Temple's inequality by Wick ordering in two dimensions

(a) A particle in two dimensions has H = −∇² + V with V = x⁴/10 − x²y²/5 + y⁴ + 4x² + y² (ħ²/2m = 1). E₀ is its lowest energy. Enclose E₀ from the mean and variance of H in a Gaussian.
(b) As in (a), with V = x⁴/2 − x²y²/5 + y⁴ + 4x² + y².
(c) As in (a), with V = 2x⁴ − x²y²/5 + y⁴ + 4x² + y².

Bounds are rounded outwards (lower ones down, upper ones up), and energy variances are rounded up. Gaps and percentages come from the rounded numbers as printed.

(a) The ground state is unchanged by every reversal of coordinates that keeps V; let E₁ be the next such level. With V₀ = 4x² + 4y²,
  V − V₀ = (1/10)(x² − y²)² + (9/10)(y² − 5/3)² − 5/2
V₀'s first such excited state is the one that grows as x² times its Gaussian, at 2 + 2 + 4 + 4 = 12, so E₁ ≥ 12 − 5/2 = 19/2 = ρ. If E₁ ≥ ρ, then (H − E₀)(H − ρ) ≥ 0, so a state of mean energy η < ρ and variance σ² gives Temple's bounds η − σ²/(ρ − η) ≤ E₀ ≤ η.

If a Gaussian φ² gives x the variance α, the Wick powers :x²: = x² − α, :x³: = x³ − 3αx and :x⁴: = x⁴ − 6αx² + 3α² are orthogonal, with ⟨(:xⁿ:)²⟩ = n!αⁿ. Mixed powers are their products. In them, the constant term of Hφ/φ is η and the rest gives σ².

Take φ = e^(−x² − y²), with variances (1/4, 1/4). Then
  Hφ/φ = x⁴/10 − x²y²/5 + y⁴ − 3y² + 4
    = (1/10):x⁴: − (1/5):x²y²: + :y⁴: + (1/10):x²: − (31/20):y²: + 551/160
  σ² = (1/10)²(3/32) + (1/5)²(1/64) + (3/32) + (1/10)²(1/8) + (31/20)²(1/8) ≤ 0.397
with 76% of that from :y²:. So η = 551/160 and E₀ ≥ 551/160 − 0.397/(19/2 − 551/160) > 3.3781.

Take φ = e^(−x² − 5y²/6), with variances (1/4, 3/10). Then
  Hφ/φ = x⁴/10 − x²y²/5 + y⁴ − 16y²/9 + 11/3
    = (1/10):x⁴: − (1/5):x²y²: + :y⁴: + (9/100):x²: − (1/36):y²: + 8177/2400
  σ² = (1/10)²(3/32) + (1/5)²(9/400) + (243/1250) + (9/100)²(1/8) + (1/36)²(9/50) ≤ 0.198
with 98% of that from :y⁴:. So η = 8177/2400 and E₀ ≥ 8177/2400 − 0.198/(19/2 − 8177/2400) > 3.3745.

So 3.3781 ≤ E₀ ≤ 3.4071, a gap of 0.85% of the zero-point energy. Numerically (uncertified) E₀ ≈ 3.39553. On the same scale the lower bounds 3.3781 and 3.3745 miss it by 0.51% and 0.62%, and the upper bounds 3.4438 and 3.4071 by 1.4% and 0.34%.

(b) With V₀ = 4x² + 4y²,
  V − V₀ = (1/2)(x² − y²/5)² + (49/50)(y² − 75/49)² − 225/98
V₀'s first such excited state is the one that grows as x² times its Gaussian, at 2 + 2 + 4 + 4 = 12, so E₁ ≥ 12 − 225/98 > 97/10 = ρ.

Take φ = e^(−x² − y²), with variances (1/4, 1/4). Then
  Hφ/φ = x⁴/2 − x²y²/5 + y⁴ − 3y² + 4
    = (1/2):x⁴: − (1/5):x²y²: + :y⁴: + (7/10):x²: − (31/20):y²: + 563/160
  σ² = (1/2)²(3/32) + (1/5)²(1/64) + (3/32) + (7/10)²(1/8) + (31/20)²(1/8) ≤ 0.48
with 63% of that from :y²:. So η = 563/160 and E₀ ≥ 563/160 − 0.48/(97/10 − 563/160) > 3.441.

Take φ = e^(−9x²/8 − 7y²/8), with variances (2/9, 2/7). Then
  Hφ/φ = x⁴/2 − x²y²/5 + y⁴ − 17x²/16 − 33y²/16 + 4
    = (1/2):x⁴: − (1/5):x²y²: + :y⁴: − (761/1680):x²: − (1979/5040):y²: + 23026/6615
  σ² = (1/2)²(128/2187) + (1/5)²(64/3969) + (384/2401) + (761/1680)²(8/81) + (1979/5040)²(8/49) ≤ 0.221
with 72% of that from :y⁴:. So η = 23026/6615 and E₀ ≥ 23026/6615 − 0.221/(97/10 − 23026/6615) > 3.445.

So 3.445 ≤ E₀ ≤ 3.481, a gap of 1.0% of the zero-point energy. Numerically (uncertified) E₀ ≈ 3.4635. On the same scale the lower bounds 3.441 and 3.445 miss it by 0.65% and 0.53%, and the upper bounds 3.519 and 3.481 by 1.6% and 0.51%.

(c) With V₀ = 4x² + 4y²,
  V − V₀ = 2(x² − y²/20)² + (199/200)(y² − 300/199)² − 450/199
V₀'s first such excited state is the one that grows as x² times its Gaussian, at 2 + 2 + 4 + 4 = 12, so E₁ ≥ 12 − 450/199 > 97/10 = ρ.

Take φ = e^(−3x²/2 − y²), with variances (1/6, 1/4). Then
  Hφ/φ = 2x⁴ − x²y²/5 + y⁴ − 5x² − 3y² + 5
    = 2:x⁴: − (1/5):x²y²: + :y⁴: − (61/20):x²: − (23/15):y²: + 301/80
  σ² = 2²(1/54) + (1/5)²(1/144) + (3/32) + (61/20)²(1/18) + (23/15)²(1/8) ≤ 0.979
with 53% of that from :x²:. So η = 301/80 and E₀ ≥ 301/80 − 0.979/(97/10 − 301/80) > 3.597.

Take φ = e^(−5x²/4 − 5y²/6), with variances (1/5, 3/10). Then
  Hφ/φ = 2x⁴ − x²y²/5 + y⁴ − 9x²/4 − 16y²/9 + 25/6
    = 2:x⁴: − (1/5):x²y²: + :y⁴: + (9/100):x²: − (4/225):y²: + 2761/750
  σ² = 2²(24/625) + (1/5)²(9/625) + (243/1250) + (9/100)²(2/25) + (4/225)²(9/50) ≤ 0.35
with 56% of that from :y⁴:. So η = 2761/750 and E₀ ≥ 2761/750 − 0.35/(97/10 − 2761/750) > 3.623.

So 3.623 ≤ E₀ ≤ 3.682, a gap of 1.6% of the zero-point energy. Numerically (uncertified) E₀ ≈ 3.6638. On the same scale the lower bounds 3.597 and 3.623 miss it by 1.8% and 1.1%, and the upper bounds 3.763 and 3.682 by 2.7% and 0.50%.